A one-dimensional cluster A₄B₂ with contact forces

The real line holds four bosons A of mass 2 and two bosons B of mass 5. H = Σpᵢ²/2mᵢ + Σgᵢⱼδ(xᵢ − xⱼ) over 15 pairs (ħ = 1), where g(AA) = −1, g(AB) = −3 and g(BB) = −1. Is A₄B₂ stable, and where is the bottom E of its spectrum?

Decimal bounds, including those on the margin of stability, are rounded outwards (lower ones down, upper ones up). Percentages come from the printed bounds.

A pair of reduced mass μ has the cusp exp(−κ|x|), with κ = −μg: κ(AA) = 1 × 1 = 1, κ(AB) = 3 × 10/7 = 30/7 and κ(BB) = 1 × 5/2 = 5/2. So A₂ is bound at −½ × 1 × 1 = −1/2, AB is bound at −½ × 30/7 × 3 = −45/7 and B₂ is bound at −½ × 5/2 × 1 = −5/4.

Hall–Post: the internal kinetic energy is the sum of the pairs' relative ones with weights (mᵢ + mⱼ)/18, and each weight divides that pair's energy. That gives E ≥ −6 × (1/2)/(2/9) − 8 × (45/7)/(7/18) − (5/4)/(5/9) = −29007/196 ≥ −147.9949.

Barta: E is at least the least Hψ/ψ of any positive ψ. The product ψ of the 15 cusps cancels every δ, and decays in each gap at the rate a = Σκ of the pairs spanning it. With vᵢ = −∂ᵢ ln ψ/mᵢ, the nine orderings up to reflection have
ordering | a | v | Hψ/ψ = −Σ½mv² | probability, rounded to sum to 1
AAAABB | 81/7, 148/7, 201/7, 240/7, 275/14 | −81/14, −67/14, −53/14, −39/14, 41/14, 55/14 | −27145/196 | 0.0650
AAABAB | 81/7, 148/7, 201/7, 317/14, 275/14 | −81/14, −67/14, −53/14, 17/14, 3/2, 55/14 | −22585/196 | 0.0983
AAABBA | 81/7, 148/7, 201/7, 317/14, 81/7 | −81/14, −67/14, −53/14, 17/14, 31/14, 81/14 | −23545/196 | 0.1669
AABAAB | 81/7, 148/7, 331/14, 317/14, 275/14 | −81/14, −67/14, −1/2, 1/2, 3/2, 55/14 | −19225/196 | 0.1194
AABABA | 81/7, 148/7, 331/14, 317/14, 81/7 | −81/14, −67/14, −1/2, 1/2, 31/14, 81/14 | −20185/196 | 0.2027
AABBAA | 81/7, 148/7, 331/14, 148/7, 81/7 | −81/14, −67/14, −1/2, 1/2, 67/14, 81/14 | −22345/196 | 0.1086
ABAAAB | 81/7, 317/14, 331/14, 317/14, 275/14 | −81/14, −31/14, −1/2, 1/2, 3/2, 55/14 | −17065/196 | 0.1115
ABAABA | 81/7, 317/14, 331/14, 317/14, 81/7 | −81/14, −31/14, −1/2, 1/2, 31/14, 81/14 | −2575/28 | 0.0947
BAAAAB | 275/14, 317/14, 331/14, 317/14, 275/14 | −55/14, −3/2, −1/2, 1/2, 3/2, 55/14 | −16105/196 | 0.0329
The least value, in AAAABB, proves E ≥ −27145/196 ≥ −138.4949. The probabilities go as 1/Πa, halved for AABBAA, ABAABA and BAAAAB with no separate mirror image, and averaging with their unrounded values gives E ≤ −106.4661.

The v need not be a gradient. Squaring ∂ᵢ + mᵢvᵢ proves E ≥ −max Σ½mv² whenever the separation speeds of two neighbours, before and after their exchange, add up to at least −2g: 2 for AA, 6 for AB and 2 for BB. The optimum rounds to this, with v reversed and negated in mirror images.
ordering | v | Σ½mv²
AAAABB | −5.25, −4.25, −3.25, −2.25, 2.5, 3.5 | 107.5
AAABAB | −5.48, −4.48, −3.48, 0.58, 1.83, 4.06 | 107.6101
AAABBA | −5.45, −4.45, −3.45, 1.01, 2.01, 5.78 | 107.4664
AABAAB | −5.67, −4.67, −1.19, 0.75, 1.75, 4.31 | 107.5633
AABABA | −5.71, −4.71, −0.93, 0.61, 2.48, 5.92 | 107.74495
AABBAA | −5.63, −4.63, −0.5, 0.5, 4.63, 5.63 | 107.5176
ABAAAB | −5.85, −2.88, −0.36, 0.64, 1.64, 4.45 | 107.69355
ABAABA | −5.91, −2.72, −0.5, 0.5, 2.72, 5.91 | 107.3482
BAAAAB | −4.53, −1.5, −0.5, 0.5, 1.5, 4.53 | 107.6045
In AABABA, for instance, AA has 2 × 1 = 2, AB has 3.78 + 2.22 = 6 with ABAABA, BA has 1.54 + 4.46 = 6 with AAABBA, AB has 1.87 + 4.13 = 6 with AABBAA and BA has 3.44 + 2.56 = 6 with AABAAB. Hence E ≥ −107.74495.

For an upper bound, let the rate in a gap depend freely on the two groups that it separates: a = 11.4 for A–A₃B₂, 20.5 for B–A₄B, 20.7 for A₂–A₂B₂, 23.7 for AB–A₃B, 32.4 for B₂–A₄, 27.7 for A₃–AB₂ and 24.8 for A₂B–A₂B.
ordering | probability | v | Σ½mv² | contacts Σga
AAAABB | 0.0737 | −5.7, −4.65, −3.5, −2.35, 2.38, 4.1 | 128.1 | −11.4 − 20.7 − 27.7 − 97.2 − 20.5 = −177.5
AAABAB | 0.1007 | −5.7, −4.65, −3.5, 0.8, 1.6, 4.1 | 112.5 | −11.4 − 20.7 − 83.1 − 71.1 − 61.5 = −247.8
AAABBA | 0.1811 | −5.7, −4.65, −3.5, 0.8, 2.46, 5.7 | 115.6 | −11.4 − 20.7 − 83.1 − 23.7 − 34.2 = −173.1
AABAAB | 0.1125 | −5.7, −4.65, −0.82, 0.55, 1.6, 4.1 | 100.7 | −11.4 − 62.1 − 74.4 − 23.7 − 61.5 = −233.1
AABABA | 0.2023 | −5.7, −4.65, −0.82, 0.55, 2.46, 5.7 | 103.7 | −11.4 − 62.1 − 74.4 − 71.1 − 34.2 = −253.2
AABBAA | 0.1158 | −5.7, −4.65, −0.82, 0.82, 4.65, 5.7 | 111.6 | −11.4 − 62.1 − 24.8 − 62.1 − 11.4 = −171.8
ABAAAB | 0.0983 | −5.7, −2.46, −0.55, 0.55, 1.6, 4.1 | 92.81 | −34.2 − 71.1 − 24.8 − 23.7 − 61.5 = −215.3
ABAABA | 0.0883 | −5.7, −2.46, −0.55, 0.55, 2.46, 5.7 | 95.84 | −34.2 − 71.1 − 24.8 − 71.1 − 34.2 = −235.4
BAAAAB | 0.0273 | −4.1, −1.6, −0.55, 0.55, 1.6, 4.1 | 89.78 | −61.5 − 23.7 − 24.8 − 23.7 − 61.5 = −195.2
The unrounded entries give E ≤ −107.0332, and sums of 3, 8 and 24 such functions, which lack in–out correlation between identical particles, give −107.1677, −107.2173 and −107.2387 (1.2 s).

Against E ≤ −107.2387, relative gaps are 38% for Hall–Post, 29% for Barta and 0.31% for the unrounded v, whose bound is −107.5700 (30 ms). Uncertified, the optimum's multipliers (and the trial state) give probability 0.199 (0.203) to AABABA, 0.190 (0.183) to AAABBA and 0.117 (0.116) to AABBAA, the trial state's three likeliest orderings, while ⟨δ⟩ is 5.20 (5.22) for AA, 7.32 (7.27) for AB and 8.32 (8.53) for BB.

The same bound on the fragments gives thresholds of at least −71.6136 for A + A₃B₂, at least −44.7240 for B + A₄B, at least −42.5781 for A₂ + A₂B₂, at least −34.7266 for AB + A₃B, at least −31.3960 for A₂B + A₂B, at least −20.6458 for A₃ + AB₂ and −25/4 for B₂ + A₄. So A₄B₂ is stable, by at least 35.6251, or about 33% of |E|.